Classical spins with Kitaev terms on the diamond lattice, with J₁, K₂ and J₃

The infinite diamond lattice has sites (0,0,0), (1,1,1), repeated with periods (2,2,0), (2,0,2) and (0,2,2), with metric R² = x² + y² + z². Each site has a classical unit vector S in three dimensions, and each pair of class 1 has the energy J₁ S·S′, each pair of class 2 has the energy K₂ S_γS′_γ and each pair of class 3 has the energy J₃ S·S′. For the separation (x, y, z) from S to S′, n is the shortest integer vector along it, and γ is the axis on which n vanishes.

class | R² | example | pairs per site
1 | 3 | (0,0,0) to (1,1,1) | 2
2 | 8 | (0,0,0) to (2,2,0) | 6
3 | 11 | (0,0,0) to (−3,1,1) | 6

Bound the ground-state energy per site, E₀, for (J₁, K₂, J₃) = (1, 3, 1), (−3, −3, 1), (−1, 3, −1) and (−5, 2, 2).

Lower bounds given as decimals are rounded down. Gaps come from the printed bounds.

The Luttinger–Tisza method relaxes |S| = 1 on every site to ⟨|S|²⟩ = 1 on average. The energy is then a quadratic form in Fourier modes, so E₀ ≥ min λ(k), where λ is the lowest eigenvalue of Λ = ½ Σ M e^(ik·r), summed over the separations r from one sublattice to another, with M the matrix of a bond S·MS′. Here k·r = ux + vy + wz, and the sublattices are those of (0,0,0) and (1,1,1). The nonzero upper entries are
Λ(1x,1x) = Λ(2x,2x) = 2K₂ cos 2v cos 2w
Λ(1x,2x) = Λ(1y,2y) = Λ(1z,2z) = 2J₁(cos u cos v cos w − i sin u sin v sin w) + 2J₃(cos 3u cos v cos w + i sin 3u sin v sin w + cos u cos 3v cos w + i sin u sin 3v sin w + cos u cos v cos 3w + i sin u sin v sin 3w)
Λ(1y,1y) = Λ(2y,2y) = 2K₂ cos 2u cos 2w
Λ(1z,1z) = Λ(2z,2z) = 2K₂ cos 2u cos 2v

Symmetric points of the zone, with some exact eigenvalues, are:
k₁ = (0°, 0°, 0°): 2K₂ − 2J₁ − 6J₃ (×3), 2J₁ + 2K₂ + 6J₃ (×3)
k₂ = (90°, 0°, 0°): −2K₂ (×4), 2K₂ (×2)
k₃ = (90°, 45°, 0°): −2K₂ (×2), 0 (×4)
k₄ = (45°, 45°, 45°): J₁ − 3J₃ (×3), 3J₃ − J₁ (×3)

For (1, 3, 1), the largest singular value of M is 1 in class 1, 3 in class 2 and 1 in class 3, so term by term E₀ ≥ −2·1 − 6·3 − 6·1 = −26.
In floating point, λ = −2, −6, −6, −2 at the symmetric points. The least found is −6.1888, at k = (90°, 35°, 6.9°). A grid of N steps along each reciprocal period misses at most B(2π/N)²/8, where B sums bounds on Λ's second derivatives in those phases. With B = 45/2, the grids N = 8, 64, 8192 (refined only where needed, in interval arithmetic) have the least λ = −6, −6.1860, −6.18875, and so prove E₀ ≥ −7.8, −6.214, −6.1888, in 10 s. The eigenvector there is linearly polarized.
Coplanar spins with periods (2,0,2), (2,0,−2), (0,4,0), pointing along [0,0,1] at (0,0,0); [−1,0,0] at (1,1,1); [0,0,−1] at (2,2,0); [1,0,0] at (3,3,1), have energies per site, coupling by coupling, of (0, −6, 0) and E = −6. So −6.1888 ≤ E₀ ≤ −6. Relative to the size of the upper bound, the gaps were 333% (terms) and 3.1% (Luttinger–Tisza).

For (−3, −3, 1), the largest singular value of M is 3 in class 1, 3 in class 2 and 1 in class 3, so term by term E₀ ≥ −2·3 − 6·3 − 6·1 = −30.
Here λ = −6, −6, 0, −6 at the symmetric points. The least found is −9.0792, at k = (54.7°, 0°, 0°). With B = 99/4, the grids N = 8, 64, 8192 have the least λ = −8.8284, −9.0745, −9.0792, and so prove E₀ ≥ −10.8, −9.105, −9.0793, in 2 s. The eigenvector there is linearly polarized.
Collinear spins with periods (2,2,0), (2,−2,0), (2,0,6), pointing along [0,0,−1] at (0,0,0), (1,1,1), (2,0,2); [0,0,1] at (0,0,4), (3,1,3), (1,1,5), have energies (−2, −6, −2/3) and E = −26/3. So −9.0793 ≤ E₀ ≤ −26/3. The gaps were 246% (terms) and 4.8% (Luttinger–Tisza).

For (−1, 3, −1), the largest singular value of M is 1 in class 1, 3 in class 2 and 1 in class 3, so term by term E₀ ≥ −2·1 − 6·3 − 6·1 = −26.
Here λ = −2, −6, −6, −2 at the symmetric points. The least found is −6.1888, at k = (90°, 35°, 6.9°). With B = 45/2, the grids N = 8, 64, 8192 have the least λ = −6, −6.1860, −6.18875, and so prove E₀ ≥ −7.8, −6.214, −6.1888, in 10 s. The eigenvector there is linearly polarized.
Collinear spins with periods (2,0,2), (2,0,−2), (0,4,0), pointing along [1,0,0] at (0,0,0), (3,3,1); [−1,0,0] at (1,1,1), (2,2,0), have energies (0, −6, 0) and E = −6. So −6.1888 ≤ E₀ ≤ −6. The gaps were 333% (terms) and 3.1% (Luttinger–Tisza).

For (−5, 2, 2), the largest singular value of M is 5 in class 1, 2 in class 2 and 2 in class 3, so term by term E₀ ≥ −2·5 − 6·2 − 6·2 = −34.
Here λ = 2, −4, −4, −11 at the symmetric points. The least found is −11, at k₄. With B = 291/8, the grids N = 8, 64, 8192 each have the least λ = −11, and so prove E₀ ≥ −13.9, −11.044, −11.0001, in 2 s.
Collinear spins with periods (2,0,2), (0,2,2), (2,2,−4), pointing along [0,1,0] at (0,0,0), (1,1,1); [0,−1,0] at (4,0,0), (5,1,1), have energies (−5, 0, −6) and E = −11. So −11.0001 ≤ E₀ ≤ −11. The gaps were 209% (terms) and 0.00091% (Luttinger–Tisza, all from the grid and rounding).